Magnetization steps of spins 3/2 on a pair of edge-sharing tetrahedra

All 6 sites have spin s = 3/2. H = Σ J Sᵢ·Sⱼ over 11 bonds:
J = 1 on 1–2, 1–3, 1–4, 1–5, 1–6, 2–3, 2–4, 2–5, 2–6, 3–4, 5–6
Bound the lowest energy E(S) of each total spin. With M the total Sᶻ, which M are provably the ground state's in H − hM?

Bounds on E(S) are rounded outwards (lower ones down, upper ones up). Gaps, steps and percentages come from the printed numbers.

The polarized state has E(9) = 11×2.25 = 24.75. A magnon Σ uᵢS⁻ᵢ lowers this by ε if εuᵢ = Σⱼ J sⱼ(uᵢ − uⱼ). Here Σⱼ J sⱼ is 7.5 on {1,2} and 4.5 on {3,4,5,6}, which leads to ε(ε − 3)(ε − 6)²(ε − 9)² = 0. The largest ε is 9 (2-fold). With each spin split into 2s spins 1/2, magnons are bosons whose hard cores and SᶻSᶻ repulsion (J > 0) only raise the energy, so E(9 − k) ≥ 24.75 − 9k, and ε is the saturation field. A mode with this ε has u = 1 on {1} and −1 on {2}, and 0 elsewhere.

For S = 3, split H − (3/2)M into solvable pieces, whose minima add up to a lower bound. S(A) sums the spins on the sites A, and a ⊗ b → c gives the sizes of two spins and of their sum. M′ is a piece's own M:
  (1/6) S₃·S₄ − (1/2)M′ is least at 3/2 ⊗ 3/2 → 2: (1/6)×(−3/4) − (1/2)×2 = −9/8; likewise S₅·S₆
  (1/12) S(1,3,4)² − (1/4)M′ is least at spin 1/2: (1/12)×(3/4) − (1/4)×(1/2) = −1/16; likewise S(1,5,6)², S(2,3,4)² and S(2,5,6)²
  (1/4) S(1,2,3,4)² − (1/2)M′ is least at spin 0: (1/4)×0 − (1/2)×0 = 0; likewise S(1,2,5,6)²
  (1/3) S(1,2)·S(3,4,5,6) is least at 3 ⊗ 6 → 3: (1/3)×(−21) = −7
Bonds in several pieces get their full J: 2×1/2 = 1 on 1–2; 1/2 + 1/3 + 1/6 = 1 on 1–3; 1/2 + 3×1/6 = 1 on 3–4 (and bonds equivalent by symmetry). The pieces' fields total 2×1/2 + 2×1/4 = 3/2 on every site. Subtract the squares' s(s+1) terms, 45/4. The sum is −2×9/8 − 4×1/16 − 7 − 45/4 = −83/4, so at M = S, E(S) ≥ −83/4 + (3/2)S.

A moment bound minimizes ⟨H⟩ requiring only ⟨O†O⟩ ≥ 0 for spin polynomials O of a given degree (at degree 3, scalars and vectors on connected sites), and that S² acts as S(S+1) in the moments used. From degree 2 it also uses two facts about a sector's lowest state: ⟨[H, Sᵢ·Sⱼ×Sₖ]⟩ = 0, and ⟨[O, [H, O]]⟩ ≥ 0 for O = Σ c Sᵢ·Sⱼ. At S = 3 the sizes are 4 (<0.1 s), 24 (<0.1 s) and 86 (0.2 s) moments. Certified bounds on E(S), with the pieces retuned for each S:
S | multiplets | magnons ≥ | pieces ≥ | degree 1 ≥ | degree 2 ≥ | degree 3 ≥ | trial ≤
8 | 5 | 15.750 | 14.750 | 9.749 | 15.749 | 15.749 | 15.750
7 | 15 | 6.750 | 5.710 | 1.749 | 7.749 | 7.749 | 7.751
6 | 35 | −2.250 | −1.770 | −5.251 | 0.749 | 0.749 | 0.751
5 | 64 | −11.250 | −8.207 | −11.251 | −5.251 | −5.251 | −5.249
4 | 96 | −20.250 | −12.917 | −16.251 | −10.251 | −10.251 | −10.249
3 | 120 | −29.250 | −16.250 | −18.709 | −14.251 | −14.251 | −14.249
2 | 120 | −38.250 | −17.250 | −18.244 | −14.549 | −14.501 | −14.249
1 | 90 | −47.250 | −17.250 | −17.239 | −14.301 | −14.251 | −14.249
0 | 34 | −56.250 | −17.250 | −15.001 | −13.524 | −13.501 | −13.249

Relative to the spectrum's width, about 24.75 + 14.249 = 38.999, the worst gaps to the trial energies are 110% for magnons (at S = 0), 10% for pieces (at S = 0), 15% for degree 1 (at S = 4), 0.77% for degree 2 (at S = 2) and 0.65% for degree 3 (at S = 0).

M = S is lowest wherever its trial energy − hS is below the lower bound − hS′ of every other spin S′. That proves these steps below saturation:
  M = 3 between h = −14.249 + 14.501 = 0.252 and −10.251 + 14.249 = 3.998
  M = 4 between h = −10.249 + 14.251 = 4.002 and −5.251 + 10.249 = 4.998
  M = 5 between h = −5.249 + 10.251 = 5.002 and 0.749 + 5.249 = 5.998
  M = 6 between h = 0.751 + 5.251 = 6.002 and 7.749 − 0.751 = 6.998
  M = 7 between h = 7.751 − 0.749 = 7.002 and 15.75 − 7.751 = 7.999
  M = 8 between h = 15.75 − 7.749 = 8.001 and 24.75 − 15.75 = 9
The widest of these, at 1/3 of the full M, spans 42% of the saturation field. With the upper and lower bounds swapped, the same test shows that S = 0 is never lowest at any h ≥ 0. The table leaves M = 1 and 2 undecided.